The cost of spin 17 in W⁴⁰⁺

In atomic units and in the continuum, 34 electrons around a fixed charge 74 have H = Σ (pᵢ²/2 − 74/rᵢ) + Σ 1/rᵢⱼ, with 561 pairs. E is the lowest energy, and E′ the lowest with 34 spins up and 0 down (total spin 17). Bound Δ = E′ − E.

Final and intermediate bounds are rounded outwards (lower ones down, upper ones up), with their coefficients rounded in the safe direction. Percentages come from the printed numbers.

1. Bare shells. Each spin has n² places at −2738/n². Freely filled, the shells hold 2, 8, 18, 6. At spin 17 they hold 1, 4, 9, 16, 4 up. Without repulsion,
E ≥ −2738·(2 + 8/4 + 18/9 + 6/16) = −69819/4 ≥ −17455,
E′ ≥ −2738·(1 + 4/4 + 9/9 + 16/16 + 4/25) ≥ −11391.

2. Screened shells. Let v = δ/(e^(δr) − 1). Lowering the centrifugal 1/r² to v² + δv makes −74v solvable (Eckart), with levels −(74/n − nδ/2)²/2 for all ℓ < n. Once n²δ ≥ 148 a level counts as 0, which is higher. The two fillings give at least
S = −(74 − δ/2)² − 4(37 − δ)² − 9(74/3 − 3δ/2)² = −16428 + 1036δ − 49δ²/2, if δ ≥ 37/4, which unbinds n = 4 and leaves 6 of the 34 at zero energy;
S′ = −(1/2)(74 − δ/2)² − 2(37 − δ)² − (9/2)(74/3 − 3δ/2)² − 8(37/2 − 2δ)² = −10952 + 1110δ − 177δ²/4, if δ ≥ 5.92, which unbinds n = 5 and leaves 4 of the 34 at zero energy.
A cloud with potential Q(1/r − v) turns p²/2 − 74/r into Q/74 of the screened operator plus 1 − Q/74 of the bare one, and each is filled separately.

3. Onsager's inequality. The kernel (1 − e^(−μr))/r < 1/r is positive definite, and completing its square about a potential u(r)/r with u(0) = 0 gives Σ 1/rᵢⱼ ≥ Σ u(rᵢ)/rᵢ − ½∫(u′² + u″²/μ²)dr − 17μ. For u = Q(1 − rv) the integral term is Q²(δ + δ³/(5μ²))(15 − π²)/36, and (15 − π²)/36 < 1/7. Here and below, the rows show each energy's best Q from a scan of integers, and one other.
Q = 34, μ = 1.6δ: E ≥ (17/37)S − (20/37)·17455 − (1156/7 + 1156/(35·1.6²) + 34·1.6/2)δ ≥ −16984 + 270.7δ − 11.26δ², at least −15358 for δ = 12.
Q = 38, μ = 1.7δ: E ≥ (19/37)S − (18/37)·17455 − (1444/7 + 1444/(35·1.7²) + 34·1.7/2)δ ≥ −16928 + 282.5δ − 12.59δ², at least −15344 for δ = 11.
Q = 34, μ = 1.6δ: E′ ≥ (17/37)S′ − (20/37)·11391 − (1156/7 + 1156/(35·1.6²) + 34·1.6/2)δ ≥ −11190 + 304.7δ − 20.34δ², at least −10049 for δ = 7.5.
Q = 38, μ = 1.7δ: E′ ≥ (19/37)S′ − (18/37)·11391 − (1444/7 + 1444/(35·1.7²) + 34·1.7/2)δ ≥ −11166 + 320.5δ − 22.73δ², at least −10037 for δ = 7.1.

4. Trial states. For this bound, take the fillings 1s² 2p⁶ 2s² 3d¹⁰ 3s² 3p⁶ 4f⁶ and 1s¹ 2p³ 2s¹ 3d⁵ 3s¹ 3p³ 4f⁷ 4s¹ 4p³ 4d⁵ 5g⁴, which needn't be the atom's own. Average over determinants and drop exchange. By Newton's theorem each pair repels by at most ⟨1/r⟩ of its later member, so each subshell sees a point charge Z* and can be hydrogenic. Within a nodeless one there is a further factor 1 − C(4n, 2n)/16ⁿ, at most 5/8 for 1s, 0.73 for 2p, 0.78 for 3d, 0.81 for 4f and 0.83 for 5g. Some combination of hydrogenic 3d and 4d is orthogonal to the 3d already chosen, and serves as 4d with energy at most −Z*²/32; likewise for 2s, 3s, 3p, 4s and 4p.
1s²: Z* = 74 − 5/16 = 73.6875, energy −2·73.6875²/2 ≤ −5429
2p⁶: Z* = 74 − 2 − 2.5·0.73 = 70.175, energy −6·70.175²/8 ≤ −3693
2s²: Z* = 74 − 8 − 0.5 = 65.5, energy −2·65.5²/8 ≤ −1072
3d¹⁰: Z* = 74 − 10 − 4.5·0.78 = 60.49, energy −10·60.49²/18 ≤ −2032
3s²: Z* = 74 − 20 − 0.5 = 53.5, energy −2·53.5²/18 ≤ −318
3p⁶: Z* = 74 − 22 − 2.5 = 49.5, energy −6·49.5²/18 ≤ −816
4f⁶: Z* = 74 − 28 − 2.5·0.81 = 43.975, energy −6·43.975²/32 ≤ −362
The sum gives E ≤ −13722.
1s¹ (1↑, 0↓): Z* = 74, energy −74²/2 = −2738
2p³ (3↑, 0↓): Z* = 74 − 1 − 0.73 = 72.27, energy −3·72.27²/8 ≤ −1958
2s¹ (1↑, 0↓): Z* = 74 − 4 = 70, energy −70²/8 ≤ −612
3d⁵ (5↑, 0↓): Z* = 74 − 5 − 2·0.78 = 67.44, energy −5·67.44²/18 ≤ −1263
3s¹ (1↑, 0↓): Z* = 74 − 10 = 64, energy −64²/18 ≤ −227
3p³ (3↑, 0↓): Z* = 74 − 11 − 1 = 62, energy −3·62²/18 ≤ −640
4f⁷ (7↑, 0↓): Z* = 74 − 14 − 3·0.81 = 57.57, energy −7·57.57²/32 ≤ −725
4s¹ (1↑, 0↓): Z* = 74 − 21 = 53, energy −53²/32 ≤ −87
4p³ (3↑, 0↓): Z* = 74 − 22 − 1 = 51, energy −3·51²/32 ≤ −243
4d⁵ (5↑, 0↓): Z* = 74 − 25 − 2 = 47, energy −5·47²/32 ≤ −345
5g⁴ (4↑, 0↓): Z* = 74 − 30 − 1.5·0.83 = 42.755, energy −4·42.755²/50 ≤ −146
The sum gives E′ ≤ −8984.

Result: Δ ≥ 13722 − 10037 = 3685 and Δ ≤ 15344 − 8984 = 6360. So the ground state of W⁴⁰⁺ has spin at most 16. The bare shells already prove this, with Δ ≥ 2331. The interval from 3685 to 6360 is 44.1% as wide as the bare value of Δ, which step 1 puts at 17455 − 11391 = 6064. A numerical mean field gives −14285 and −9390, so Δ ≈ 4895 (uncertified).

Second case. The cost of spin 16 in Ru¹⁰⁺. 34 electrons around a fixed charge 44 have H = Σ (pᵢ²/2 − 44/rᵢ) + Σ 1/rᵢⱼ, with 561 pairs. E is the lowest energy, and E′ the lowest with 33 spins up and 1 down (total spin at least 16).

1. Bare shells. Each spin has n² places at −968/n². Freely filled, the shells hold 2, 8, 18, 6. At spin 16 they hold 1, 4, 9, 16, 3 up and 1 down. Without repulsion,
E ≥ −968·(2 + 8/4 + 18/9 + 6/16) = −6171,
E′ ≥ −968·(2 + 4/4 + 9/9 + 16/16 + 3/25) ≥ −4957.

2. Screened shells. The two fillings give at least
S = −(44 − δ/2)² − 4(22 − δ)² − 9(44/3 − 3δ/2)² = −5808 + 616δ − 49δ²/2, if δ ≥ 11/2, which unbinds n = 4 and leaves 6 of the 34 at zero energy;
S′ = −(44 − δ/2)² − 2(22 − δ)² − (9/2)(44/3 − 3δ/2)² − 8(11 − 2δ)² = −4840 + 682δ − 355δ²/8, if δ ≥ 3.52, which unbinds n = 5 and leaves 3 of the 34 at zero energy.

3. Onsager's inequality. The kernel (1 − e^(−μr))/r < 1/r is positive definite, and completing its square about a potential u(r)/r with u(0) = 0 gives Σ 1/rᵢⱼ ≥ Σ u(rᵢ)/rᵢ − ½∫(u′² + u″²/μ²)dr − 17μ.
Q = 34, μ = 1.6δ: E ≥ (17/22)S − (5/22)·6171 − (1156/7 + 1156/(35·1.6²) + 34·1.6/2)δ ≥ −5891 + 270.7δ − 18.94δ², at least −4924 for δ = 7.1.
Q = 38, μ = 1.7δ: E ≥ (19/22)S − (3/22)·6171 − (1444/7 + 1444/(35·1.7²) + 34·1.7/2)δ ≥ −5858 + 282.5δ − 21.16δ², at least −4916 for δ = 6.7.
Q = 34, μ = 1.6δ: E′ ≥ (17/22)S′ − (5/22)·4957 − (1156/7 + 1156/(35·1.6²) + 34·1.6/2)δ ≥ −4867 + 321.7δ − 34.29δ², at least −4113 for δ = 4.7.
Q = 38, μ = 1.7δ: E′ ≥ (19/22)S′ − (3/22)·4957 − (1444/7 + 1444/(35·1.7²) + 34·1.7/2)δ ≥ −4856 + 339.5δ − 38.33δ², at least −4105 for δ = 4.4.

4. Trial states.
1s²: Z* = 44 − 5/16 = 43.6875, energy −2·43.6875²/2 ≤ −1908
2p⁶: Z* = 44 − 2 − 2.5·0.73 = 40.175, energy −6·40.175²/8 ≤ −1210
2s²: Z* = 44 − 8 − 0.5 = 35.5, energy −2·35.5²/8 ≤ −315
3d¹⁰: Z* = 44 − 10 − 4.5·0.78 = 30.49, energy −10·30.49²/18 ≤ −516
3s²: Z* = 44 − 20 − 0.5 = 23.5, energy −2·23.5²/18 ≤ −61
3p⁶: Z* = 44 − 22 − 2.5 = 19.5, energy −6·19.5²/18 ≤ −126
4f⁶: Z* = 44 − 28 − 2.5·0.81 = 13.975, energy −6·13.975²/32 ≤ −36
The sum gives E ≤ −4172.
1s²: Z* = 44 − 5/16 = 43.6875, energy −2·43.6875²/2 ≤ −1908
2p³ (3↑, 0↓): Z* = 44 − 2 − 0.73 = 41.27, energy −3·41.27²/8 ≤ −638
2s¹ (1↑, 0↓): Z* = 44 − 5 = 39, energy −39²/8 ≤ −190
3d⁵ (5↑, 0↓): Z* = 44 − 6 − 2·0.78 = 36.44, energy −5·36.44²/18 ≤ −368
3s¹ (1↑, 0↓): Z* = 44 − 11 = 33, energy −33²/18 ≤ −60
3p³ (3↑, 0↓): Z* = 44 − 12 − 1 = 31, energy −3·31²/18 ≤ −160
4f⁷ (7↑, 0↓): Z* = 44 − 15 − 3·0.81 = 26.57, energy −7·26.57²/32 ≤ −154
4s¹ (1↑, 0↓): Z* = 44 − 22 = 22, energy −22²/32 ≤ −15
4p³ (3↑, 0↓): Z* = 44 − 23 − 1 = 20, energy −3·20²/32 ≤ −37
4d⁵ (5↑, 0↓): Z* = 44 − 26 − 2 = 16, energy −5·16²/32 = −40
5g³ (3↑, 0↓): Z* = 44 − 31 − 0.83 = 12.17, energy −3·12.17²/50 ≤ −8.8
The sum is −3578.8, and rounding up, E′ ≤ −3578.

Result: Δ ≥ 4172 − 4105 = 67 and Δ ≤ 4916 − 3578 = 1338. So the ground state of Ru¹⁰⁺ has spin at most 15. The bare shells alone give Δ ≥ −785, so the proof needs the screening. The interval from 67 to 1338 is 105% as wide as the bare value of Δ, which step 1 puts at 6171 − 4957 = 1214. A numerical mean field gives −4412 and −3749, so Δ ≈ 663 (uncertified).